The one-dimensional soft-Coulomb model of H₃⁺

Two electrons on a continuous line repel by w(r) = 1/√(r² + 0.5625), in atomic units. Fixed nuclei of charges 1, 1 and 1 at x = −2, 0 and 2 attract each with v(x) = −1/√((x + 2)² + 0.5625) − 1/√(x² + 0.5625) − 1/√((x − 2)² + 0.5625). E is the lowest singlet. Nuclear repulsion is not included.

Bounds, including those on v, orbital energies and Onsager's cost, are rounded outwards (lower ones down, upper ones up). Gaps come from the printed numbers.

Cutting the line at ±8 with Neumann conditions can only lower E, and v ≥ −0.390 outside. With one or two electrons out there, their repulsion dropped and the rest bounded as below, the energy is at least −1.945 − 0.390 = −2.335 or −2 × 0.390 = −0.780. So a lower bound for |x| < 8 holds on the whole line, up to −2.335.

At the nuclei, v(0) = −1/√4.5625 − 4/3 − 1/√4.5625 = −2.270 and v(2) = −1/√16.5625 − 1/√4.5625 − 4/3 = −2.047. Inside the cuts, orbitals 1 to 4 have energies of at least −1.945, −1.579, −1.189, −0.740. Dropping w gives E ≥ −2 × 1.945 = −3.890.

Onsager: w is positive definite, so the two electrons with countercharges 0.5, 0.8 and 0.5 at −2, 0 and 2 have energy ≥ 0, self-terms included. In place of their repulsion, v becomes −0.5/√((x + 2)² + 0.5625) − 0.2/√(x² + 0.5625) − 0.5/√((x − 2)² + 0.5625), at a cost of ½(2 + 0.5² + 0.8² + 0.5²)w(0) + 0.8w(2) + 0.25w(4) ≤ 2.530. The new levels inside the cuts give E ≥ −2 × 0.693 − 2.530 = −3.916, worse than dropping w.

A preliminary trial state gives E ≤ −3.23. Bazley's inequality w ≥ P[P(w + c)⁻¹P]⁻¹P − c holds for any projection P and shift c > 0. If P keeps the orbital products with energy under the cutoff −3.23 + c, all others stay at or above −3.23, and a finite matrix gives the bound. For the orbitals (1,1) alone, ⟨w⟩ ≈ 0.784 would become 1/1.456 − 0.05 ≈ 0.637 at c = 0.05. The cutoff −3.18 keeps (1,1) and (1,2), where 1/(w + 0.05) ≈ [[1.456, 0], [0, 1.429]]. From unrounded entries and orbital energies, H becomes [[−3.252, 0], [0, −2.873]], which gives −3.252. The best trial state's main configurations in the first eight orbitals have these uncertified weights.
orbitals | energy | in that matrix's lowest state | in the best trial state
(1,1) | −2 × 1.945 = −3.890 | 1.0000 | 0.8219
(2,2) | −2 × 1.579 = −3.158 | left out | 0.0924
(1,3) | −1.945 − 1.189 = −3.134 | left out | 0.0834
(3,3) | −2 × 1.189 = −2.378 | left out | 0.0010
(2,4) | −1.579 − 0.740 = −2.319 | left out | 0.0007
all others | – | under 0.0005 | 0.0006

Rayleigh–Ritz with walls at ±8 gives upper bounds, and gaps are relative to w's effect, 0.655.
c | cutoff | Neumann states | lower | upper | gap | time
0.05 | −3.18 | 2 | −3.26 | −3.10 | 24% | 30 ms
0.7 | −2.53 | 6 | −3.2369 | −3.2313 | 0.85% | 30 ms
1.5 | −1.73 | 18 | −3.2355 | −3.2338 | 0.26% | 30 ms
3 | −0.23 | 51 | −3.23503 | −3.23461 | 0.064% | 40 ms
10 | 6.77 | 203 | −3.234903 | −3.234889 | 0.0021% | 80 ms
Neumann cuts at ±3 give −3.380 inside and −3.299 outside, and walls there give −3.091. Neumann cuts at ±5 give −3.237 inside and −2.609 outside, and walls there give −3.233. Altogether −3.234903 ≤ E ≤ −3.234889.

Moving the three nuclei gives:
spacings | nuclear repulsion | that plus E
1, 1 | 2w(1) + w(2) = 2.0682 | [−2.06932, −2.06931]
1.5, 1.5 | 2w(1.5) + w(3) = 1.5160 | [−2.11052, −2.11051]
2, 2 | 2w(2) + w(4) = 1.1820472 | [−2.052856, −2.052841]
2.5, 2.5 | 2w(2.5) + w(5) = 0.9640 | [−1.97648, −1.97647]
3.5, 3.5 | 2w(3.5) + w(7) = 0.7008 | [−1.84622, −1.84621]
So along this path the total has a local minimum between (1, 1) and (2, 2).